Exactly solvable pieces for the spin-3/2 Heisenberg model on the kagome lattice with fully connected hexagons, J = (1, 1/3, 2/3)

Spins 3/2 sit on the infinite kagome lattice with fully connected hexagons. Its 2D cell has three sites (A1 to A3), and A2(0,−1) is A2 shifted by (0,−1) cells. Each cell's 15 bonds form three symmetry classes:
class 1, J₁ = 1: A1–A2, A1–A2(0,−1), A1–A3, A1–A3(1,−1), A2–A3, A2–A3(1,0) (making a connected net)
class 2, J₂ = 1/3: A1–A2(−1,0), A1–A2(1,−1), A1–A3(1,0), A1–A3(0,−1), A2–A3(0,1), A2–A3(1,−1) (second neighbours, making separate nets)
class 3, J₃ = 2/3: A1–A1(1,0), A2–A2(1,−1), A3–A3(0,1) (diameters of the hexagons, making chains)
H = Σ J Sᵢ·Sⱼ counts each bond once, with ħ = 1. Bound the ground-state energy per site, e.

Decimal bounds are rounded outwards (lower ones down, upper ones up). Gaps and percentages come from the printed numbers.

Let cₖ be the mean of ⟨S·S⟩ over class k. The classes have 2, 2 and 1 bonds per site, so e = 2c₁ + (2/3)c₂ + (2/3)c₃. An operator inequality on a small piece, averaged over its symmetry copies, constrains c₁, c₂ and c₃ in any state. Minimizing e under such constraints gives a lower bound. A piece's sites are numbered as listed, and a sum of spins shares its letter with its quantum number.

Single bonds allow −15/4 ≤ c₁, c₂, c₃ ≤ 9/4, so e ≥ −25/2, with the optimum c = (−15/4, −15/4, −15/4).

Stars.
(a) On the six-arm star {A1, A2, A3, A1(1,0), A1(−1,0), A2(0,−1), A3(1,−1)}, K = S₂+…+S₇ and T = S₁+K give S₁·K = (1/2)T(T+1) − (1/2)K(K+1) − 15/8, with minimum −15 at (K, T) = (9, 15/2) (next −27/2 at (8, 13/2), then −12 at (7, 11/2)). Its bonds 1–2, 1–3, 1–6, 1–7 (class 1) and 1–4, 1–5 (class 3) give 4c₁ + 2c₃ ≥ −15, which the last optimum's −45/2 violates.
(b) On the eight-arm star {A1, A2, A3, A2(−1,0), A2(0,−1), A3(1,0), A3(0,−1), A2(1,−1), A3(1,−1)}, K = S₂+…+S₉ and T = S₁+K give S₁·K = (1/2)T(T+1) − (1/2)K(K+1) − 15/8, with minimum −39/2 at (K, T) = (12, 21/2) (next −18 at (11, 19/2), then −33/2 at (10, 17/2)). Its bonds 1–2, 1–3, 1–5, 1–9 (class 1) and 1–4, 1–6, 1–7, 1–8 (class 2) give 4c₁ + 4c₂ ≥ −39/2, which the last optimum's −30 violates.
By (a) and (b), e = (1/3)(4c₁ + 2c₃) + (1/6)(4c₁ + 4c₂) ≥ −5 − 13/4 = −33/4, now at c = (−21/8, −9/4, −9/4).

Simplices.
(c) On the triangle {A1, A2, A3}, T = S₁+S₂+S₃ gives S₁·S₂ + S₁·S₃ + S₂·S₃ = (1/2)T(T+1) − 45/8, with minimum −21/4 at T = 1/2 (next −15/4 at 3/2, then −5/4 at 5/2). Its three bonds of class 1 give 3c₁ ≥ −21/4, which the last optimum's −63/8 violates.
(d) On the 6-site simplex {A1, A3, A1(−1,0), A2(−1,0), A2(0,−1), A3(0,−1)}, T = S₁+…+S₆ gives (the sum of all pairs' products among S₁, S₂, S₃, S₄, S₅, S₆) = (1/2)T(T+1) − 45/4, with minimum −45/4 at T = 0 (next −41/4 at 1, then −33/4 at 2). Its six class-1, six class-2 and three class-3 bonds give 6c₁ + 6c₂ + 3c₃ ≥ −45/4, which the last optimum's −36 violates.
The new optimum also rests on a piece of an earlier kind.
(e) On the two-arm star {A1, A1(1,0), A1(−1,0)}, K = S₂+S₃ and T = S₁+K give S₁·K = (1/2)T(T+1) − (1/2)K(K+1) − 15/8, with minimum −6 at (K, T) = (3, 3/2) (next −9/2 at (2, 1/2), then −7/2 at (3, 5/2)). Its two bonds of class 3 give 2c₃ ≥ −6, which the last optimum's −9/2 satisfies.
By (e), (c) and (d), e = (1/6)(2c₃) + (4/9)(3c₁) + (1/9)(6c₁ + 6c₂ + 3c₃) ≥ −1 − 7/3 − 5/4 = −55/12, now at c = (−7/4, 11/8, −3).

Complete multipartite pieces gain nothing, as c = (−7/4, 11/8, −3) still satisfies all 21 inequalities kept for these pieces, which aren't listed here.

Pieces with weighted inner bonds.
(f) On the bow tie {A1, A2, A3, A2(0,−1), A3(1,−1)}, K = S₂+S₃, L = S₄+S₅, M = K+L and T = S₁+M give 4S₁·M + 3S₄·S₅ + 3S₂·S₃ = 2T(T+1) − 2M(M+1) + (3/2)L(L+1) + (3/2)K(K+1) − 30, with minimum −69/2 at (K, L, M, T) = (1, 1, 2, 1/2), (1, 2, 3, 3/2) and (2, 2, 4, 5/2) (next −63/2), up to swapping like groups of sites. Its six bonds of class 1, counted with their weights, give 22c₁ ≥ −69/2, which the last optimum's −77/2 violates.
(g) On the 7-site piece {A1, A1(1,0), A1(−1,0), A2, A3, A2(0,−1), A3(1,−1)}, K = S₄+S₅, L = S₆+S₇, M = S₂+S₃+K+L and T = S₁+M give 4S₁·M + 3S₆·S₇ + 3S₄·S₅ = 2T(T+1) − 2M(M+1) + (3/2)L(L+1) + (3/2)K(K+1) − 30, with minimum −105/2 at (K, L, M, T) = (1, 1, 5, 7/2), (1, 2, 6, 9/2) and (2, 2, 7, 11/2) (next −99/2), up to swapping like groups of sites. Its bonds 1–4, 1–5, 1–6, 1–7, 4–5, 6–7 (class 1) and 1–2, 1–3 (class 3), counted with their weights, give 22c₁ + 8c₃ ≥ −105/2, which the last optimum's −125/2 violates.
(h) On the 7-site piece {A1, A2, A3, A1(1,0), A3(1,0), A2(1,−1), A3(1,−1)}, K = S₁+S₂, L = S₄+S₅+S₆+S₇, M = S₃+L and T = K+M give 4K·M + 4(S₄·S₅ + S₄·S₆ + S₄·S₇ + S₅·S₆ + S₅·S₇ + S₆·S₇) + 7S₁·S₂ = 2T(T+1) − 2M(M+1) + 2L(L+1) + (3/2)K(K+1) − 225/4, with minimum −237/4 at (K, L, M, T) = (1, 0, 3/2, 1/2), (1, 1, 5/2, 3/2), (2, 1, 5/2, 1/2) and (2, 2, 7/2, 3/2) (next −225/4). Its eight class-1, six class-2 and three class-3 bonds, counted with their weights, give 35c₁ + 24c₂ + 12c₃ ≥ −237/4, which the last optimum's −257/4 violates.
By (f), (g) and (h), e = (1/198)(22c₁) + (1/24)(22c₁ + 8c₃) + (1/36)(35c₁ + 24c₂ + 12c₃) ≥ −23/132 − 35/16 − 79/48 = −529/132, now at c = (−69/44, 83/88, −9/4).

Trial states give upper bounds.
Point the spins in a plane, with A1 at 0°, A2 at 60°, A3 at 210°, and turn them by 300° and 240° per cell along the two axes. Then c₁ = (3/8)cos 60° + (3/4)cos 90° + (3/4)cos 150° + (3/8)cos 180°, c₂ = (3/4)cos 30° + (3/4)cos 120° + (3/4)cos 150° and c₃ = (3/2)cos 60° + (3/4)cos 120°, so e ≤ −1.6740.
Put A3 down and A1 and A2 up, reversing with each step along the second axis. Then 4 of 6, 2 of 6 and 2 of 3 bonds are antiparallel, so c = (−3/4, 3/4, −3/4) and e ≤ −3/2 = −1.5.
On each antiparallel bond of class 1, with i up and j down, now apply exp(−2iθ SˣᵢSʸⱼ), and write s = sin θ, u = cos θ. These gates commute, and a partner of spin S shortens a site's mean spin by u^(2S). Summing 2S over a site's partners gives m = 6 (A1) and 9 (A2, A3). With g = uᵐ⁻¹, a gated bond's ⟨S·S⟩ is multiplied by gᵢgⱼ + s(gᵢ + gⱼ), and any other's by u^(2S) for each partner that its ends don't share:
  c₁ = (3/4)u⁹ − (3/4)u¹³ − (3/4)u¹⁶ − (3/4)su⁵ − (9/4)su⁸
  c₂ = (3/4)u⁹ + (3/8)u¹² − (3/4)u¹⁵ + (3/8)u¹⁸
  c₃ = (3/4)u¹² − (3/2)u¹⁸
At s = 0.15, c ≈ (−1.00946, 0.67737, −0.56792) and e ≤ −1.9459.
Or isolate the bonds {A1, A2(0,−1)}, {A2, A3} and {A1(0,1), A3(0,1)}, repeated by (1,0) and (1,−2). Rotation-averaged ground states make all other bonds vanish. So e ≤ (−3 × 15/4)/6 = −15/8 = −1.875.

Each row keeps the pieces above it, except in the last column. Gaps run from the exact fractions above to the −1.9459 of the gated state, relative to its magnitude.
pieces added | inequalities kept for these pieces (the strongest for each left side) | e ≥ | gap | e ≥ from these and single bonds
single bonds | 6 | −12.5000 | 542% | −12.5000
stars | 21 | −8.2500 | 324% | −8.2500
simplices | 7 | −4.5834 | 136% | −4.8334
complete multipartite pieces | 21 | −4.5834 | 136% | −6.0000
pieces with weighted inner bonds | 1587 | −4.0076 | 106% | −4.0076
The last column also rests on:
  6c₁ + 2c₂ ≥ −27/2, from equal weights on the square pyramid {A1, A2, A2(0,−1), A3, A3(1,−1)}
  6c₁ + 4c₂ + 3c₃ ≥ −63/4, from equal weights on the complete multipartite graph of 1 + 1 + 2 + 2 sites {A2, A2(1,−1), A1, A3(1,0), A1(1,0), A3(1,−1)}
  for simplices, e = (1/3)c₃ + (4/9)(3c₁) + (1/9)(6c₁ + 6c₂ + 3c₃) ≥ −5/4 − 7/3 − 5/4 = −29/6
  for complete multipartite pieces, e = (4/9)(−c₂) + (1/9)(6c₁ + 2c₂) + (2/9)(6c₁ + 4c₂ + 3c₃) ≥ −1 − 3/2 − 7/2 = −6
Of the inequalities kept in all rows together, 1626 aren't printed above, as no bound in the table needs them.

So −4.0076 ≤ e ≤ −1.9459. The gated state leaves slack 12.2919 in (f), 25.7485 in (g) and 33.3607 in (h). Multiplied by 1/198, 1/24 and 1/36, that is 3%, 52% and 45% of the gap of 2.0617. With e ≤ −1.9459, single bonds and the lettered inequalities force −1.569 ≤ c₁ ≤ 0.229; c₂ ≥ −1.916; c₃ ≥ −3.000.

Varying J₃ alone also uses:
  8c₁ + 8c₂ + 13c₃ ≥ −165/4, from weights 5 (1–2, 1–3, 1–4, 1–5) and 3 (3–4, 3–5, 4–5) on the 5-site piece {A1, A1(−1,0), A2, A1(1,0), A2(1,−1)}
  38c₁ + 6c₂ ≥ −66, from weights 8 (1–2, 1–3, 1–4, 1–5) and 3 (2–4, 2–5, 3–4, 3–5) on the square pyramid {A1, A2, A2(0,−1), A3, A3(1,−1)}
  28c₁ + 16c₂ ≥ −63, from weights 4 (1–2, 1–3, 1–4, 1–5, 1–6, 1–7, 1–8, 1–9) and 3 (2–3, 4–5, 6–7, 8–9) on the four-triangle windmill {A1, A2, A3(1,0), A3, A2(−1,0), A2(0,−1), A3(0,−1), A2(1,−1), A3(1,−1)}
The bound is then a broken line:
J₃ | optimal c | e ≥
0 to 80/351 | (−339/220, −273/220, 897/440) | −43/11 + (897/440)J₃
80/351 to 1/3 | (−69/44, −47/44, 39/22) | −127/33 + (39/22)J₃
1/3 to 70/99 | (−69/44, 83/88, −9/4) | −331/132 − (9/4)J₃
70/99 to 69/44 | (−1803/1364, 2517/2728, −363/124) | −2767/1364 − (363/124)J₃
69/44 to 2 | (−57/44, 357/352, −3) | −337/176 − 3J₃